Is there a gap in a weighted Fredkin chain?

Each site of an infinite chain has the states |u⟩, |d⟩, and H = Σhᵢ, where hᵢ acts on 3 consecutive sites as P₁ + 2P₂, with orthogonal projectors on
P₁: |udu⟩ − 4|uud⟩
P₂: 2|dud⟩ − 3|udd⟩
Bound Δ, the infimum of the positive spectrum over all finite defects and domain walls between zero-energy states.

All bounds are rounded outwards (lower ones down, upper ones up). The percentage width comes from the printed bounds.

The moves conserve the count N(d). Up to period 3, the repeating patterns on which no term acts are u and d.

Upper bounds. H maps a finite defect in such patterns only to other shapes and positions of it, and any positive level among these is at least Δ (z is the Bloch phase per step, tried at ±1). A search of hundreds of defects for low levels gave these examples:
- …uuu d uuu… only hops, in steps of 1. On it 17H = 17 − 4z − 4z⁻¹. At z = 1 this is 9/17.
- …ddd u ddd… only hops, in steps of 1. On it 13H = 26 − 12z − 12z⁻¹. At z = 1 this is 2/13.
- …ddd uudd uuu… reaches more than 1000 shapes. Keeping 3, 10, 40, 200, 1000 of them, always adding the narrowest neighbour (widths up to 5, 6, 8, 15, 29), and minimizing ⟨H²⟩/⟨H⟩, which ignores zero modes, gives Δ ≤ 0.880, 0.590, 0.176, 0.0450, 0.0432175.

On 4 sites, h₁+h₂ splits the strings on which it acts into connected classes:
uuud uudu uduu: [[16,−4,0], [−4,17,−4], [0,−4,1]]/17, eigenvalues 0, 13/17, 21/17
uudd udud: [[514,−256], [−256,149]]/221, characteristic polynomial 221x² − 663x + 50, eigenvalues 0.0774, 2.92
uddu duud dudu: [[306,0,−204], [0,208,−52], [−204,−52,149]]/221, characteristic polynomial x(221x² − 663x + 434), eigenvalues 0, 0.965, 2.03
uddd dudd ddud: [[18,−12,0], [−12,26,−12], [0,−12,8]]/13, eigenvalues 0, 14/13, 38/13

On 5 sites, h₁+h₂+h₃ has these lowest classes:
uuuud uuudu uuduu uduuu: [[16,−4,0,0], [−4,17,−4,0], [0,−4,17,−4], [0,0,−4,1]]/17, characteristic polynomial x(x − 1)(289x² − 578x + 257), eigenvalues 0, (17 − 4√2)/17, 1, (17 + 4√2)/17
uuudd uudud uuddu uduud ududu: [[514,−256,0,0,0], [−256,357,0,−52,0], [0,0,514,0,−256], [0,−52,0,221,−52], [0,0,−256,−52,162]]/221, eigenvalues 0.0735, 0.669, 1.12, 2.94, …
uuddd ududd uddud duudd dudud: [[514,−256,0,0,0], [−256,455,−204,0,0], [0,−204,442,0,−204], [0,0,0,514,−256], [0,0,−204,−256,285]]/221, eigenvalues 0.0594, 0.855, 2.18, 3.17, …
udduu duuud duudu duduu: [[306,0,0,−204], [0,208,−52,0], [0,−52,221,−52], [−204,0,−52,149]]/221, characteristic polynomial x(3757x³ − 15028x² + 18441x − 6962), eigenvalues 0, 0.750, 1.21, 2.04
udddd duddd ddudd dddud: [[18,−12,0,0], [−12,26,−12,0], [0,−12,26,−12], [0,0,−12,8]]/13, characteristic polynomial x(x − 2)(169x² − 676x + 388), eigenvalues 0, (26 − 12√2)/13, 2, (26 + 12√2)/13

Lower bounds. Let εₘ be the least nonzero level of m consecutive terms with open ends. Terms more than 2 apart commute, so their products are ≥ 0, and ‖h‖ ≤ 2. Squaring the block and adding its translates, as Knabe did, then gives Δ ≥ (mεₘ − 2² × 2)/(m − 2), which no length below makes positive. More flexibly, a semidefinite program makes Σᵢⱼhᵢhⱼ/(m − |i − j|) − γΣhᵢ/m + Y⊗1 − 1⊗Y ≥ 0 on the block, where Y acts on the excited states of m − 1 terms, within each class of strings that they connect. Over all translates Y cancels and only distant products are missing, so H² ≥ γH and Δ ≥ γ.
m | largest matrix | εₘ ≥ | in the class of | unknowns in Y | γ | seconds
3 | 5 | 0.0593 | uuddd | 12 | fails (≈ −0.35) | 0.02
4 | 9 | 0.0518 | uudddd | 54 | 0.0185 | 0.07
5 | 14 | 0.0483 | uuddddd | 200 | 0.04299 | 0.1
6 | 28 | 0.0463 | uudddddu | 720 | 0.043181 | 0.4
7 | 48 | 0.0448 | uuddddddu | 2520 | 0.0432097 | 5
8 | 90 | 0.0440 | uudddddddu | – | not run | 0.09
9 | 165 | 0.0437 | uuddddddddu | – | not run | 0.2

What mattered at m = 6. Each version of that inequality is limited by a worst block state (uncertified), whose products at distance 0, 1, … add up to about the best γ, in units of its energy. With Y = 0 it has 1, 4, 11, 22, 36, 26% of its energy on successive terms, whereas Y forces equal shares.
version | % of its energy in the leading parts of h | products by distance | γ
Y = 0 | P₂: 56, P₁: 44 | 1.557, −1.329, −0.528, 0.001, 0.0001, ≈0 | none
no products beyond distance 2 | P₂: 52, P₁: 48 | 1.5166, −0.7618, −0.7266 | 0.0281
full | P₁: 61, P₂: 39 | 1.3900, −1.2432, −0.1042, 0.0005, 0.0001, ≈0 | 0.043181

So 0.0432097 ≤ Δ ≤ 0.0432175, a width of 0.018% of the upper bound.